Classical spins with off-diagonal, pseudo-dipolar and single-ion terms on the kagome lattice, with J₁, Γ₁, P₂ and A

The infinite kagome lattice consists of the integer points (x, y) with x and y not both even, with metric R² = x² + xy + y². Each site has a classical unit vector S in three dimensions, and each pair of class 1 has the energy J₁ S·S′ − Γ₁ n_αn_β(S_αS′_β + S_βS′_α) and each pair of class 2 has the energy P₂(n·S)(n·S′). For the separation (x, y) from S to S′, n is the shortest integer vector along (x + y, −x, −y), and α, β are the axes on which n is not zero. Each site adds A(S_x + S_y + S_z)².

class | R² | example | pairs per site
1 | 1 | (1,0) to (0,1) | 2
2 | 3 | (−1,0) to (0,1) | 2

Bound the ground-state energy per site, E₀, for (J₁, Γ₁, P₂, A) = (3, 1, −2, −2), (3, 5, −1, 1), (1, −3, 1, 3) and (−6, 5, 1, −2).

Decimal bounds are rounded outwards (lower ones down, upper ones up). Gaps come from the printed bounds.

The Luttinger–Tisza method relaxes |S| = 1 on every site to ⟨|S|²⟩ = 1 on average. The energy is then a quadratic form in Fourier modes, so E₀ ≥ min λ(k), where λ is the lowest eigenvalue of Λ = ½ Σ M e^(ik·r), summed over the separations r from one sublattice to another, with M the matrix of a bond S·MS′ (and twice the single-ion matrix at r = 0). Here k·r = ux + vy, and the sublattices are those of (0,1), (1,0) and (1,1). The nonzero upper entries are
Λ(1x,1x) = Λ(1x,1y) = Λ(1x,1z) = Λ(1y,1y) = Λ(1y,1z) = Λ(1z,1z) = Λ(2x,2x) = Λ(2x,2y) = Λ(2x,2z) = Λ(2y,2y) = Λ(2y,2z) = Λ(2z,2z) = Λ(3x,3x) = Λ(3x,3y) = Λ(3x,3z) = Λ(3y,3y) = Λ(3y,3z) = Λ(3z,3z) = A
Λ(1x,2x) = J₁ cos(u−v) + 4P₂ cos(u+v)
Λ(1x,2y) = Λ(1x,2z) = Λ(1y,2x) = Λ(1z,2x) = −2P₂ cos(u+v)
Λ(1x,3x) = Λ(1y,3y) = J₁ cos u + P₂ cos(u−2v)
Λ(1x,3y) = Λ(1y,3x) = Γ₁ cos u + P₂ cos(u−2v)
Λ(1x,3z) = Λ(1y,3z) = Λ(1z,3x) = Λ(1z,3y) = −2P₂ cos(u−2v)
Λ(1y,2y) = Λ(1z,2z) = J₁ cos(u−v) + P₂ cos(u+v)
Λ(1y,2z) = Λ(1z,2y) = Γ₁ cos(u−v) + P₂ cos(u+v)
Λ(1z,3z) = J₁ cos u + 4P₂ cos(u−2v)
Λ(2x,3x) = Λ(2z,3z) = J₁ cos v + P₂ cos(2u−v)
Λ(2x,3y) = Λ(2y,3x) = Λ(2y,3z) = Λ(2z,3y) = −2P₂ cos(2u−v)
Λ(2x,3z) = Λ(2z,3x) = Γ₁ cos v + P₂ cos(2u−v)
Λ(2y,3y) = J₁ cos v + 4P₂ cos(2u−v)

Symmetric points of the zone, with some exact eigenvalues, are:
k₁ = (0°, 0°): −J₁ − Γ₁ − 9P₂, and eight more
k₂ = (90°, 0°): J₁ − Γ₁, 0 (×2), Γ₁ − J₁, 3A, and four more
k₃ = (−60°, 60°): (J₁ + Γ₁ − 18P₂)/2, and eight more

For (3, 1, −2, −2), the largest singular value of M is 4 in class 1 and 12 in class 2, and the single-ion term is at least −6, so term by term E₀ ≥ −2·4 − 2·12 − 6 = −38.
In floating point, λ = −10, −15.3723, −16.3646 at the symmetric points. The least found is −16.4331, at k = (116.5°, 53.1°). A grid of N steps along each reciprocal period misses at most B(2π/N)²/8, where B sums bounds on Λ's second derivatives in those phases. With B = 38, the grids N = 8, 64, 8192 (refined only where needed, in interval arithmetic) have the least λ = −16.3552, −16.4254, −16.43306, and so prove E₀ ≥ −19.3, −16.472, −16.4331, in 0.5 s. The eigenvector there would need |S|² = (0.4530, 1.2735, 1.2735) on the sublattices.
Noncoplanar spins, optimized in the 9-site cell with periods (2,2), (−2,4) (directions not listed), have energies per site, coupling by coupling, of (−2.8794, 0.2564, −13.1757, −0.0029) and E ≤ −15.8016. So −16.4331 ≤ E₀ ≤ −15.8016. Relative to the size of the upper bound, the gaps were 140% (terms) and 4.0% (Luttinger–Tisza).

For (3, 5, −1, 1), the largest singular value of M is 8 in class 1 and 6 in class 2, and the single-ion term is at least 0, so term by term E₀ ≥ −2·8 − 2·6 = −28.
Here λ = −5.7751, −11.3589, −9.1673 at the symmetric points. The least found is −11.3589, at k₂. With B = 22, the grids N = 8, 64, 8192 each have the least λ = −11.3589, and so prove E₀ ≥ −13.1, −11.386, −11.3590, in 0.2 s. The eigenvector at (90°, 0°) would need |S|² = (0, 3/2, 3/2) on the sublattices.
Noncoplanar spins, optimized in the 12-site cell with periods (4,0), (0,4) (directions not listed), have energies (−2.8239, −3.5575, −5.0278, 289/726) and E ≤ −11.0111. So −11.3590 ≤ E₀ ≤ −11.0111. The gaps were 154% (terms) and 3.2% (Luttinger–Tisza).

For (1, −3, 1, 3), the largest singular value of M is 4 in class 1 and 6 in class 2, and the single-ion term is at least 0, so term by term E₀ ≥ −2·4 − 2·6 = −20.
Here λ = −7, −6.1414, −10 at the symmetric points. The least found is −10, at k₃. With B = 20, the grids N = 8, 64, 8192 have the least λ = −9.5479, −9.9932, −10.0000, and so prove E₀ ≥ −11.1, −10.018, −10.0001, in 0.1 s.
Coplanar spins with periods (2,2), (−2,4), pointing along [−1,1,0] at (1,0); [−1,0,1] at (0,1), (0,3); [0,1,−1] at (1,1), (3,1); [1,−1,0] at (3,0), (1,2); [1,0,−1] at (2,1); [0,−1,1] at (1,3), have energies (1/3, −1, −9, 0) and E = −29/3. So −10.0001 ≤ E₀ ≤ −29/3. The gaps were 107% (terms) and 3.4% (Luttinger–Tisza).

For (−6, 5, 1, −2), the largest singular value of M is 11 in class 1 and 6 in class 2, and the single-ion term is at least −6, so term by term E₀ ≥ −2·11 − 2·6 − 6 = −40.
Here λ = −11.7897, −12, −19/2 at the symmetric points. The least found is −12, at k₂. With B = 47/2, the grids N = 8, 64, 8192 each have the least λ = −12, and so prove E₀ ≥ −13.9, −12.029, −12.0001, in 0.3 s.
Noncoplanar spins with periods (4,0), (0,4), pointing along [−1,−1,0] at (1,0); [−1,0,−1] at (0,1); [0,−1,−1] at (1,1); [1,1,0] at (3,0); [1,0,−1] at (2,1); [1,−1,0] at (1,2); [1,0,1] at (0,3); [0,1,−1] at (3,1); [0,−1,1] at (1,3); [−1,1,0] at (3,2); [−1,0,1] at (2,3); [0,1,1] at (3,3), have energies (−6, 0, −4, −2) and E = −12. So −12.0001 ≤ E₀ ≤ −12. The gaps were 233% (terms) and 0.00083% (Luttinger–Tisza, all from the grid and rounding).